Bound states of a waveguide dead end with one lead

· · · · A · · · ·
· · B · C · · D E
F G H I J K L M ·
N · O · · · P · ·
· · · · · · Q → ·

A to Q are unit squares. The arrow continues its row or column to infinity. With hard walls, bound the eigenvalues λₙ of −∇² below the continuum.

Bounds are rounded outwards (lower ones down, upper ones up). Gaps and binding energies come from the printed numbers.

The lead is 1 wide, so the continuum's edge is π² = 9.869604. Hersch's method gives each shared border its own number p, and adds p∫ψ² over that border to the energy on one side and −p∫ψ² on the other, which changes nothing in total. Each piece then separates into intervals with these Robin coefficients at their ends (∞ at walls), and λ₁ is at least the lowest piece's level. The table gives each interval's two coefficients and its ground state, with rounded constants and coordinates measured within the piece, and adds up the exact levels, each rounded down.

piece | x ends: ground state | y ends: ground state | level ≥
A | (∞, ∞): sin(πx) | (−2, ∞): sinh(1.92(1−y)) | 9.86 − 3.67 = 6.19
B | (∞, ∞): sin(πx) | (−2, ∞): sinh(1.92(1−y)) | 9.86 − 3.67 = 6.19
C | (∞, ∞): sin(πx) | (−2, 2): exp(−2y) | 9.86 − 4.00 = 5.86
D | (∞, 2): sin(2.29x) | (−0.8, ∞): sin(0.759(1−y)) | 5.23 + 0.57 = 5.80
E | (−2, ∞): sinh(1.92(1−x)) | (∞, ∞): sin(πy) | −3.67 + 9.86 = 6.19
F | (∞, −0.8): sin(0.759x) | (2, ∞): sin(2.29(1−y)) | 0.57 + 5.23 = 5.80
G | (0.8, −1.9): cosh(1.93x + 0.44) | (∞, ∞): sin(πy) | −3.74 + 9.86 = 6.12
H | (1.9, 1.9): cos(1.69x − 0.84) | (2, 2): cos(1.72y − 0.86) | 2.85 + 2.96 = 5.81
I | (−1.9, 0.3): cosh(1.96(1−x) + 0.15) | (∞, ∞): sin(πy) | −3.83 + 9.86 = 6.03
J | (−0.3, 1.8): sin(0.794(1−x) + 0.42) | (∞, 2): sin(2.29y) | 0.63 + 5.23 = 5.86
K | (−1.8, −0.7): cosh(1.96(1−x) − 0.37) | (∞, ∞): sin(πy) | −3.84 + 9.86 = 6.02
L | (0.7, 0.2): cos(0.889x − 0.67) | (1.9, ∞): sin(2.27(1−y)) | 0.78 + 5.14 = 5.92
M | (−0.2, ∞): sin(1.43(1−x)) | (∞, 0.8): sin(1.96y) | 2.05 + 3.83 = 5.88
N | (∞, ∞): sin(πx) | (∞, −2): sinh(1.92y) | 9.86 − 3.67 = 6.19
O | (∞, ∞): sin(πx) | (∞, −2): sinh(1.92y) | 9.86 − 3.67 = 6.19
P | (∞, ∞): sin(πx) | (0.7, −1.9): cosh(1.94y + 0.38) | 9.86 − 3.76 = 6.10
Q | (∞, 1.99): sin(2.29x) | (∞, −0.7): sin(0.921y) | 5.22 + 0.84 = 6.06

The lead at Q, with p = −1.99, has π² − 1.99² ≥ 5.90. So λ₁ ≥ 5.80.

Cutting off a lead 1.5 widths down with a Robin wall of coefficient κ leaves a tail that costs at least its threshold minus κ². So λₙ is at least the smaller of that and the cut region's n-th level, which finite elements bound by Lehmann–Goerisch. The same functions, with tails that decay at the rate κ, give upper bounds. Binding is the edge minus the upper bound.

n | κ | lower | upper | binding/edge | gap/binding
1 | 1.822 | 6.54772 | 6.54814 | 33.7% | 0.013%
2 | 1.547 | 7.47504 | 7.47525 | 24.3% | 0.0088%
3 | 1.341 | 8.06896 | 8.06928 | 18.2% | 0.018%
4 | 0.8377 | 9.16743 | 9.16756 | 7.11% | 0.019%
5 | 0.5592 | 9.55651 | 9.55667 | 3.17% | 0.051%
6 | 0.429 | 9.68521 | 9.68540 | 1.87% | 0.10%

Neumann cuts at the arrows' tails leave level 7 at or above 11.99, so exactly six levels lie below the edge. The maps give the trial probabilities in percent (uncertified), with the sign of ψ, or ± where both signs matter.

n = 1, with under 1% in the lead:
 ·  ·  ·  · <1  ·  ·  ·  ·
 ·  ·  7  · <1  ·  · <1 <1
<1  9 67  9  1 <1 <1 <1  ·
<1  ·  7  ·  ·  · <1  ·  ·
 ·  ·  ·  ·  ·  · <1  ·  ·

n = 2, with under 1% in the lead:
  ·   ·   ·   ·  <1   ·   ·   ·   ·
  ·   ·  <1   ·  +1   ·   ·  +7  +1
 <1  <1  <1  +1  +6  +9 +44 +19   ·
 <1   ·  <1   ·   ·   · +11   ·   ·
  ·   ·   ·   ·   ·   ·  +1   ·   ·

n = 3, with under 1% in the lead:
  ·   ·   ·   ·  +1   ·   ·   ·   ·
  ·   ·  <1   · +16   ·   ·  −2  <1
 <1  −1  −2  +8 +54  +7  −4  −4   ·
 <1   ·  <1   ·   ·   ·  −1   ·   ·
  ·   ·   ·   ·   ·   ·  <1   ·   ·

n = 4, with 18% in the lead:
  ·   ·   ·   ·  <1   ·   ·   ·   ·
  ·   ·  <1   ·  <1   ·   · −19  −5
 <1  <1  <1  <1  <1  +1  ±2 −11   ·
 <1   ·  <1   ·   ·   · +15   ·   ·
  ·   ·   ·   ·   ·   · +29   ·   ·

n = 5, with 1% in the lead:
  ·   ·   ·   ·  <1   ·   ·   ·   ·
  ·   ·  <1   ·  <1   ·   ·  <1  <1
+57 +21  −2  −1  <1  <1  <1  <1   ·
+17   ·  <1   ·   ·   ·  <1   ·   ·
  ·   ·   ·   ·   ·   ·  −1   ·   ·

n = 6, with 24% in the lead:
  ·   ·   ·   ·  <1   ·   ·   ·   ·
  ·   ·  <1   ·  +1   ·   · +22  +7
 +1  <1  <1  <1  +1  −5 −15  +6   ·
 <1   ·  <1   ·   ·   ·  ±3   ·   ·
  ·   ·   ·   ·   ·   · +15   ·   ·